Forces and potentials from energy bounds for ¹Σ⁺ and ³Σ⁺ in BeHeH⁵⁺ (line with spacings R and 2R, R = 1 bohr)

Two electrons move in the continuum around fixed nuclei: He, Be and H lie on a line in that order, with spacings R and 2R, where R = 1. In atomic units Ĥ = h₁ + h₂ + 1/r₁₂, with h = −∇²/2 − 2/r_He − 4/r_Be − 1/r_H. Energies omit the nuclear repulsion, 8/1 + 4/2 + 2/3 ≈ 10.667. The point group is C∞v, of whose rotations about the z axis only multiples of 45° are used to sort the states. In each of the sectors ¹Σ⁺ (totally symmetric) and ³Σ⁺, the levels are E₀ ≤ E₁ ≤ …, with each multiplet counted once. What does an enclosure of E₀ prove about the exact state?

Bounds are rounded outwards (lower ones and ρ down, upper ones up), and the factor 2λ + 2c − s is rounded up. Relative widths come from the printed numbers.

Certified lower bounds on the levels of h include −10.541 (1σ), −5.746 (2σ), −3.808 (3σ) and −2.858 (4σ). Their sums bound the levels of Ĥ, as the repulsion is positive. Bazley's projection, 1/r₁₂ ≥ (Q r₁₂ Q)⁻¹ with Q spanned by the pairs of 21 orbitals, restores part of it:

sector | some low configurations without repulsion | Bazley's E₀ ≥ | Bazley's E₁ ≥
¹Σ⁺ | (1σ)² −21.082, 1σ 2σ −16.287, 1σ 3σ −14.349 | −18.977 | −15.127
³Σ⁺ | 1σ 2σ −16.287, 1σ 3σ −14.349, 1σ 4σ −13.399 | −15.320 | −13.570

A normalized ψ of K correlated Gaussians has λ = ⟨Ĥ⟩ and r = (Ĥ − λ)ψ. Even with half its kinetic energy, h is certified to stay above −20. So with T the electrons' kinetic energy and any s > 0, Ĥ + c ≥ (T + s)/2 for c = 40 + s/2. Given ρ ≤ E₁ and μ ≥ ⟨r|(Ĥ + c)⁻¹|r⟩, the weighted Temple inequality bounds λ − E₀ by ε = μ(ρ + c)/(ρ − λ). Where Bazley's bound on E₀ is closer, ε is the distance to that. The part χ of ψ orthogonal to the exact state lies above ρ and has ⟨χ|Ĥ − E₀|χ⟩ ≤ ε, so ‖χ‖² ≤ b = ε/(ρ − λ) and ⟨χ|T|χ⟩ ≤ τ = 2ε + (2λ + 2c − s)b. By hydrogen's inequality ⟨χ|1/r|χ⟩ ≤ ‖χ‖‖∇χ‖, its 1/r₁₂ is at most √(bτ), and its Σ1/r over both electrons twice that. For an operator A ≥ 0, √⟨A⟩ obeys the triangle inequality, so the exact mean lies between the two values (√⟨ψ|A|ψ⟩ ± √⟨χ|A|χ⟩)², once the larger is divided by 1 − b. Each step is rounded outwards, with μ covering the rounding of λ, and each ± has one more unit in its last digit for the rounding of the root before it.

¹Σ⁺ has ρ = −15.127, s = 10 and c = 45. Some smaller bases give:

K | λ | μ | ε | b | τ | √(T in ψ) ± √τ | exact T
32 | −18.7722 | 0.00159 | 0.0131 | 0.00360 | 0.180 | 3.664 ± 0.426 | [10.4, 16.8]
64 | −18.77275 | 0.000128 | 0.00105 | 0.000289 | 0.0144 | 3.664 ± 0.121 | [12.5, 14.4]
128 | −18.7727945 | 9.41×10⁻⁶ | 0.0000772 | 2.12×10⁻⁵ | 0.00106 | 3.6641 ± 0.0327 | [13.18, 13.67]

At K = 256 (64 s), λ = −18.7727971 and μ = 1.41×10⁻⁶. Rounding up, ε = 0.0000116, b = 0.0000116/3.6457971 = 3.19×10⁻⁶, τ = 2·0.0000116 + 42.46·3.19×10⁻⁶ = 0.000159 and √(bτ) = 2.26×10⁻⁵.

A | mean in ψ | its root ± √(bound in χ) | exact mean | relative width
T | 13.42595 | 3.6641 ± 0.0128 | [13.33, 13.52] | 1.4%
1/r₁₂ | 2.145140 | 1.46463 ± 0.00477 | [2.131, 2.160] | 1.4%
Σ1/r_He | 2.178324 | 1.47591 ± 0.00674 | [2.158, 2.199] | 1.9%
Σ1/r_Be | 7.253003 | 2.69314 ± 0.00674 | [7.216, 7.290] | 1.0%
Σ1/r_H | 0.975230 | 0.98754 ± 0.00674 | [0.961, 0.989] | 2.9%

³Σ⁺ has ρ = −13.57, s = 10 and c = 45. Some smaller bases give:

K | λ | μ | ε | b | τ | √(T in ψ) ± √τ | exact T
32 | −15.2984 | 0.00355 | 0.0216 | 0.0125 | 0.661 | 3.421 ± 0.815 | [6, 19]
64 | −15.29992 | 0.000337 | 0.00613 | 0.00355 | 0.188 | 3.421 ± 0.435 | [8.9, 15.0]
128 | −15.300056 | 3.25×10⁻⁵ | 0.000591 | 0.000342 | 0.0181 | 3.421 ± 0.136 | [10.7, 12.7]

At K = 256 (66 s), λ = −15.3000675 and μ = 4.81×10⁻⁶. Rounding up, ε = 0.0000874, b = 0.0000874/1.7300675 = 5.06×10⁻⁵, τ = 2·0.0000874 + 49.40·5.06×10⁻⁵ = 0.00268 and √(bτ) = 0.000369.

A | mean in ψ | its root ± √(bound in χ) | exact mean | relative width
T | 11.70199 | 3.4208 ± 0.0519 | [11.34, 12.07] | 6.2%
1/r₁₂ | 0.95798 | 0.9788 ± 0.0194 | [0.920, 0.997] | 8.0%
Σ1/r_He | 3.32194 | 1.8226 ± 0.0273 | [3.22, 3.43] | 6.3%
Σ1/r_Be | 5.11633 | 2.2619 ± 0.0273 | [4.99, 5.25] | 5.1%
Σ1/r_H | 0.85084 | 0.9224 ± 0.0273 | [0.80, 0.91] | 13%

The total energy E is E₀ ∈ [λ − ε, λ] plus the centres' own [10.6666, 10.6667]. The virial theorem gives the force on a uniform stretch, −R dE/dR = E + ⟨T⟩:

state | E | E + ⟨T⟩ | dE/dR | the frame tends to
¹Σ⁺ | [−8.1063, −8.1060] | [5.2237, 5.4140] | [−5.42, −5.22] | expand
³Σ⁺ | [−4.6336, −4.6333] | [6.7064, 7.4367] | [−7.44, −6.70] | expand

The exact means are ordered as follows.
T: ³Σ⁺ < ¹Σ⁺
1/r₁₂: ³Σ⁺ < ¹Σ⁺
Σ1/r_He: ¹Σ⁺ < ³Σ⁺
Σ1/r_Be: ³Σ⁺ < ¹Σ⁺
Σ1/r_H: ³Σ⁺ < ¹Σ⁺